Sturmian bounds for LiH₅⁷⁺ as a piece of the body-centred cubic lattice

Nuclei 1–6, of charges 1, 1, 1, 3, 1, 1, are fixed at (0,1,1), (1,0,0), (1,0,2), (2,1,1), (2,3,1) and (3,2,2), in units of 1.5/√3. An electron in ℝ³, at distances r₁, …, r₆ from them, has H = −½Δ − 1/r₁ − 1/r₂ − 1/r₃ − 3/r₄ − 1/r₅ − 1/r₆ in atomic units. We enclose its ground energy E.

Bounds are rounded outwards (lower ones down, upper ones up), and the ratios Mv/v up for E's lower bound and down for its upper one. Gaps and percentages of −E come from the printed bounds.

The point group is C₁, and no two sites are equivalent. The table gives the distances Rᵢⱼ, the potential of the other charges Zⱼ, and ⟨H⟩ (rounded up) in each nucleus's own 1s orbital. Distances, overlaps and matrices are shown rounded, but used unrounded.
site | to 1 | to 2 | to 3 | to 4 | to 5 | to 6 | Σ Zⱼ/Rᵢⱼ | 1s energy
1 | 0 | 1.5 | 1.5 | 1.73 | 2.45 | 2.87 | 3.82 | −3.99
2 | 1.5 | 0 | 1.73 | 1.5 | 2.87 | 3 | 3.93 | −4.03
3 | 1.5 | 1.73 | 0 | 1.5 | 2.87 | 2.45 | 4.00 | −4.10
4 | 1.73 | 1.5 | 1.5 | 0 | 1.73 | 1.5 | 3.15 | −7.65
5 | 2.45 | 2.87 | 2.87 | 1.73 | 0 | 1.5 | 3.50 | −3.75
6 | 2.87 | 3 | 2.45 | 1.5 | 1.5 | 0 | 3.76 | −3.90
Site 4 gives E ≤ −7.65, and merging all 8 units of charge gives E ≥ −32.

In the inner product of −½Δ + k²/2, k/rᵢ = Σₙ Pᵢₙ/n, where Pᵢₙ projects on the n² Sturmians of shell n about site i (hydrogen orbitals, all with exponent k). So H ≥ −k²/2 exactly when K = Σ ZᵢPᵢₙ/n is at most k (Birman–Schwinger). Past shell N, replacing 1/n by 1/(N+1) raises K and gives a lower bound on E, while replacing it by 0 gives an upper bound. As Σₙ Pᵢₙ = 1, either leaves a finite matrix.

For N = 1, K ≤ 4 + ½Σ ZᵢPᵢ₁, and that sum's nonzero eigenvalues are those of Mᵢⱼ = S(Rᵢⱼ)Zⱼ, with the overlap S(R) = (1+kR)e^(−kR). For a positive v, the top one lies between the least and greatest (Mv)ᵢ/vᵢ (Collatz–Wielandt). At k = 5.6, S(1.5) = 0.0021, S(1.73) = 0.00066 and the rest are under 0.0005. With v = 1 the greatest ratio is 3.008. So K ≤ 4 + 3.008/2 ≤ 5.6, and E ≥ −15.68.
For the upper bound, K ≥ Σ ZᵢPᵢ₁. At k = 3, S(1.5) = 0.061, S(1.73) = 0.034, S(2.45) = 0.0054, S(2.87) = 0.0017 and S(3) = 0.0012. Here are M and a v:
M | 1 | 2 | 3 | 4 | 5 | 6 | v | Mv/v
1 | 1 | 0.061 | 0.061 | 0.103 | 0.005 | 0.002 | 0 | –
2 | 0.061 | 1 | 0.034 | 0.183 | 0.002 | 0.001 | 1 | 3.051
3 | 0.061 | 0.034 | 1 | 0.183 | 0.002 | 0.005 | 1 | 3.055
4 | 0.034 | 0.061 | 0.061 | 3 | 0.034 | 0.061 | 11 | 3.016
5 | 0.005 | 0.002 | 0.002 | 0.103 | 1 | 0.061 | 0 | –
6 | 0.002 | 0.001 | 0.005 | 0.183 | 0.061 | 1 | 1 | 3.022
So K reaches 3.016 ≥ 3, and E ≤ −4.5.

More shells, with k tuned, give these bounds in interval arithmetic.
N | functions | tail 8/(N+1) | lower | upper | gap/(−E) | time
1 | 6 | 4 | −15.2 | −4.5 | 142% | 40 ms
2 | 30 | 8/3 | −10.9 | −4.9 | 80% | 30 ms
3 | 84 | 2 | −9.13 | −5.80 | 44% | 30 ms
4 | 180 | 8/5 | −8.36 | −6.63 | 23% | 90 ms
6 | 546 | 8/7 | −7.91 | −7.33 | 7.7% | 0.3 s
8 | 1224 | 8/9 | −7.78 | −7.50 | 3.7% | 1.4 s
9 | 1710 | 4/5 | −7.76 | −7.54 | 2.9% | 2.7 s
From N = 6 to 9 the gap falls like N^−2.4. At N = 9 the printed upper bound still doesn't beat site 4's single orbital, −7.65. An uncertified Ritz calculation in 303 Gaussians gives −7.67.

A cut only misprices the weight beyond it. Here, uncertified, are the N = 9 trial state's weights ⟨Pᵢₙ⟩ in percent, the Gaussians' ⟨1/rᵢ⟩ = −∂E/∂Zᵢ, and the same derivative of the N = 2 lower bound.
site | n=1 | 2 | 3 | 4 | 5 | 6 | 7 | n>7 | ⟨1/rᵢ⟩ | at N=2
1 | 0.1 | 1.5 | 8.9 | 23.5 | 26.1 | 12.5 | 7.3 | 20.1 | 0.589 | 1.55
2 | 0.4 | 3.5 | 15.9 | 30.0 | 21.1 | 8.6 | 5.5 | 15.0 | 0.674 | 1.55
3 | 0.4 | 3.7 | 16.5 | 30.3 | 20.4 | 8.2 | 5.5 | 15.0 | 0.679 | 1.55
4 | 90.2 | 9.3 | 0.5 | <0.1 | <0.1 | <0.1 | <0.1 | <0.1 | 2.98 | 4.65
5 | 0.1 | 1.2 | 7.7 | 22.6 | 27.3 | 13.7 | 7.3 | 20.1 | 0.578 | 1.55
6 | 0.3 | 3.1 | 15.0 | 29.9 | 22.3 | 8.9 | 5.5 | 15.0 | 0.665 | 1.55
So ⟨−½Δ⟩ ≈ −7.669 + 0.589 + 0.674 + 0.679 + 3×2.98 + 0.578 + 0.665 ≈ 4.5. Cutting only some sites from 6 shells to 2 drops the lower bound from −7.903 to −8.408 for {5} (6.7% of −E), −8.402 for {1} (6.6%), −8.345 for {6} (5.9%), −8.341 for {2} (5.8%), −8.338 for {3} (5.8%) and −7.903 for {4} (the same to these digits).

Changing the charge of {3}, at N = 6:
charge | E
0.25 | [−7.37, −6.86]
0.5 | [−7.55, −7.02]
0.75 | [−7.73, −7.17]
1 | [−7.91, −7.33]
1.25 | [−8.09, −7.49]
1.5 | [−8.27, −7.66]
E is concave in it, with slope −⟨1/r₃⟩. So the chords from 1 to 0.25 and 1.5 prove only ⟨1/r₃⟩ ≤ 1.88.